Handy–Bessis bounds for the potential 5/r + 0.1r + 2r² (two dimensions, ℓ = 0)

A particle in two dimensions has H = ½p² + V(r), with V = 5/r + 0.1r + 2r² and ħ = m = 1. Its angular momentum is ℓ = 0. Bound the lowest level of this sector, E₀.

Bounds, including derived ones, are rounded outwards (lower ones down, upper ones up). Widths and widening factors come from the printed numbers.

The reduced radial function u obeys −0.5u″ + Uu = Eu, with U = −0.125r⁻² + 5r⁻¹ + 0.1r + 2r², and vanishes at the origin like √r. The lowest state has no node, so μₜ = ∫rᵗ Gu dr, with G = √r, are the moments of a positive measure. For a test function Gh, (H − E)Gh = GR with
  R = −0.5h″ − 0.5r⁻¹h′ + (2r² + 0.1r + 5r⁻¹ − E)h.
At E = E₀, ∫GRu dr = 0. Taking h = rᵗ gives
  2μₜ₊₂ + 0.1μₜ₊₁ − Eμₜ + 5μₜ₋₁ − 0.5t²μₜ₋₂ = 0
With μ₀ = 1, in terms of E, μ₁ and μ₋₁,
  μ₂ = 0.5E − 0.05μ₁ − 2.5μ₋₁
  μ₃ = (−1000 − 10E + μ₁ + 200Eμ₁ + 150μ₋₁)/400
  μ₄ = (9000 + 10E + 2000E² − 20001μ₁ − 400Eμ₁ − 150μ₋₁ − 10000Eμ₋₁)/8000
  μ₅ = (−9000 − 400010E − 4000E² + 400001μ₁ + 600Eμ₁ + 40000E²μ₁ + 1000150μ₋₁ + 40000Eμ₋₁)/160000

Their Hankel matrix must be positive, also when weighted by r⁻¹. For instance,
  μ₂ − μ₁² = 0.5E − 0.05μ₁ − 2.5μ₋₁ − μ₁² ≥ 0
  μ₁μ₃ − μ₂² = −0.25E² − 2.5μ₁ + 0.025Eμ₁ + 2.5Eμ₋₁ + 0.5Eμ₁² + 0.125μ₁μ₋₁ − 6.25μ₋₁² ≥ 0
Where that fails, some h has R > 0, which the integral above forbids at E₀. At E = 7.7,
  h = r⁴ + 20r³ − 100r² + 100r + 46
  h′ = 4r³ + 60r² − 200r + 100
  h″ = 12r² + 120r − 200
  R = 2r⁶ + 40.1r⁵ − 205.7r⁴ + 41r³ + 964r² − 1355.4r + 345.8 + 180r⁻¹
R is positive for r > 0, with minimum 6.2 at r ≈ 1.13. As h > 0 too, the local energy E + R/h exceeds E, and E₀ > 7.7 (Barta).
At E = 9.5,
  h = r⁶ + 300r⁵ − 2200r⁴ + 5400r³ − 4400r² − 200r + 300
  h′ = 6r⁵ + 1500r⁴ − 8800r³ + 16200r² − 8800r − 200
  h″ = 30r⁴ + 6000r³ − 26400r² + 32400r − 8800
  R = 2r⁸ + 600.1r⁷ − 4379.5r⁶ + 7735r⁵ + 14122r⁴ − 66890r³ + 86980r² − 44370r + 4950 + 1600r⁻¹
R is positive for r > 0, with minimum 19 at r ≈ 1.63. Here h changes sign at r ≈ 0.283 and 2.05. Kept only where h < 0, so that hR < 0, the test function is a trial state of energy below E, so E₀ < 9.5.
The table has the best bounds found as more moments are used, each with an exactly checked h. Diagonalization guides the search for E. The interval's width is relative to the first excitation energy in this sector, E₁ − E₀ ≈ 3.60.

moments up to | matrix size | E₀ | width | seconds
r² | 2 | ≥ 7.0 | — | 0.02
r⁴ | 3 | ≥ 7.2 | — | 0.03
r⁶ | 4 | [8.0, 11.7] | 1.0 | 0.04
r⁸ | 5 | [8.59, 9.3] | 0.20 | 0.04
r¹⁰ | 6 | [8.63, 8.831] | 0.056 | 0.04
r¹² | 7 | [8.766, 8.828] | 0.017 | 0.05
r¹⁴ | 8 | [8.777, 8.790] | 0.0036 | 0.06
r¹⁶ | 9 | [8.7826, 8.7848] | 6.1×10⁻⁴ | 0.07
r²⁰ | 11 | [8.78404, 8.784163] | 3.4×10⁻⁵ | 0.1
r²⁴ | 13 | [8.7841180, 8.7841217] | 1.0×10⁻⁶ | 0.2
r²⁸ | 15 | [8.78411854, 8.78411864] | 2.8×10⁻⁸ | 0.2

With moments up to r¹⁰: leaving out the matrix weighted by r⁻¹ widens the interval to [8.2, 11.5], by a factor of 16. Any positive factor may multiply both the measure and the test function, which changes the recursion. With moments up to r¹⁰, and factors scaled to the diagonalized state's size:

factor | E₀ | width
exp(−0.3r) | [8.70, 8.84] | 0.039
exp(−r) | [8.753, 8.90] | 0.041
exp(−2r) | [8.72, 8.819] | 0.028
exp(−0.13r²) | [8.735, 8.816] | 0.023
exp(−0.3r²) | [8.768, 8.810] | 0.012
exp(−0.8r²) | [8.78374, 8.78424] | 1.4×10⁻⁴

With the factor exp(−0.8r²),
  R = −0.5h″ + (1.6r − 0.5r⁻¹)h′ + (0.72r² + 0.1r + 1.6 + 5r⁻¹ − E)h
  0.72μₜ₊₂ + 0.1μₜ₊₁ + [1.6(t + 1) − E]μₜ + 5μₜ₋₁ − 0.5t²μₜ₋₂ = 0
At E = 8.781,
  h = r⁶ − 3r⁵ − 8r⁴ + 19.7r³ + 29.3r² + 14.6r + 1.48
  h′ = 6r⁵ − 15r⁴ − 32r³ + 59.1r² + 58.6r + 14.6
  h″ = 30r⁴ − 60r³ − 96r² + 118.2r + 58.6
  R = 0.72r⁸ − 2.06r⁷ − 3.641r⁶ + 15.927r⁵ − 3.686r⁴ − 35.9637r³ + 48.3823r² − 23.4846r + 3.77212 + 0.1r⁻¹
R is positive for r > 0, with minimum 0.025 at r ≈ 0.522. Also h > 0, so E₀ > 8.781.
At E = 8.83,
  h = r⁴ − 1.6r³ − 4r² − 1.4r − 0.1
  h′ = 4r³ − 4.8r² − 8r − 1.4
  h″ = 12r² − 9.6r − 8
  R = 0.72r⁶ − 1.052r⁵ − 3.87r⁴ + 7.48r³ − 0.092r² − 4.928r + 1.723 + 0.2r⁻¹
R is positive for r > 0, with minimum 0.042 at r ≈ 1.64. Here h changes sign at r ≈ 3.06, so E₀ < 8.83.

moments up to | E₀ with this factor | width | seconds
r² | ≥ 6.6 | — | 0.02
r⁴ | [8.55, 12.0] | 0.96 | 0.02
r⁶ | [8.66, 8.814] | 0.043 | 0.03
r⁸ | [8.7819, 8.793] | 0.0031 | 0.04
r¹⁰ | [8.78374, 8.78424] | 1.4×10⁻⁴ | 0.04
r¹² | [8.7841137, 8.784132] | 5.1×10⁻⁶ | 0.04
r¹⁴ | [8.78411825, 8.78411876] | 1.4×10⁻⁷ | 0.07

Together, these bounds put E₀ in [8.78411854, 8.78411864]. E₀ is concave in the coefficient of r in V, with slope ⟨r⟩. The same method gives E₀ ≥ 8.7482282 at 0.07 and E₀ ≥ 8.8199414 at 0.13. The chords to E₀ ≤ 8.78411864 at 0.1 put ⟨r⟩ in [1.1940, 1.1964], and diagonalization gives 1.1952.

Let E* be the lowest level for ℓ = 1. With test functions r^(3/2) exp(−0.8r²) h,
  R = −0.5h″ + (1.6r − 1.5r⁻¹)h′ + (0.72r² + 0.1r + 3.2 + 5r⁻¹ − E)h
  0.72μₜ₊₂ + 0.1μₜ₊₁ + [1.6(t + 2) − E]μₜ + 5μₜ₋₁ − 0.5t(t + 2)μₜ₋₂ = 0
  μ₂ = (−160 + 50E − 5μ₁ − 250μ₋₁)/36
  μ₃ = (−8200 − 250E − 8615μ₁ + 1800Eμ₁ + 3950μ₋₁)/1296
  μ₄ = (2143400 − 862750E + 90000E² − 223325μ₁ − 18000Eμ₁ + 2860250μ₋₁ − 450000Eμ₋₁)/46656
At E = 9.23,
  h = r⁴ − 8r³ + 16r² + 2r + 4.1
  h′ = 4r³ − 24r² + 32r + 2
  h″ = 12r² − 48r + 32
  R = 0.72r⁶ − 5.66r⁵ + 11.09r⁴ + 17.88r³ − 94.128r² + 131.55r − 78.723 + 17.5r⁻¹
R is positive for r > 0, with minimum 0.090 at r ≈ 1.34. Also h > 0, so E* > 9.23.
At E = 9.3,
  h = r⁴ + 60r³ − 140r² − 160r − 30
  h′ = 4r³ + 180r² − 280r − 160
  h″ = 12r² + 360r − 280
  R = 0.72r⁶ + 43.3r⁵ − 94.5r⁴ − 202.2r³ + 656.4r² − 433r − 57 + 90r⁻¹
R is positive for r > 0, with minimum 1.0 at r ≈ 0.841. Here h changes sign at r ≈ 3.09, so E* < 9.3.
Moments up to r¹⁴ put E* in [9.25798380, 9.25798404], and E* − E₀ in [0.47386516, 0.47386550].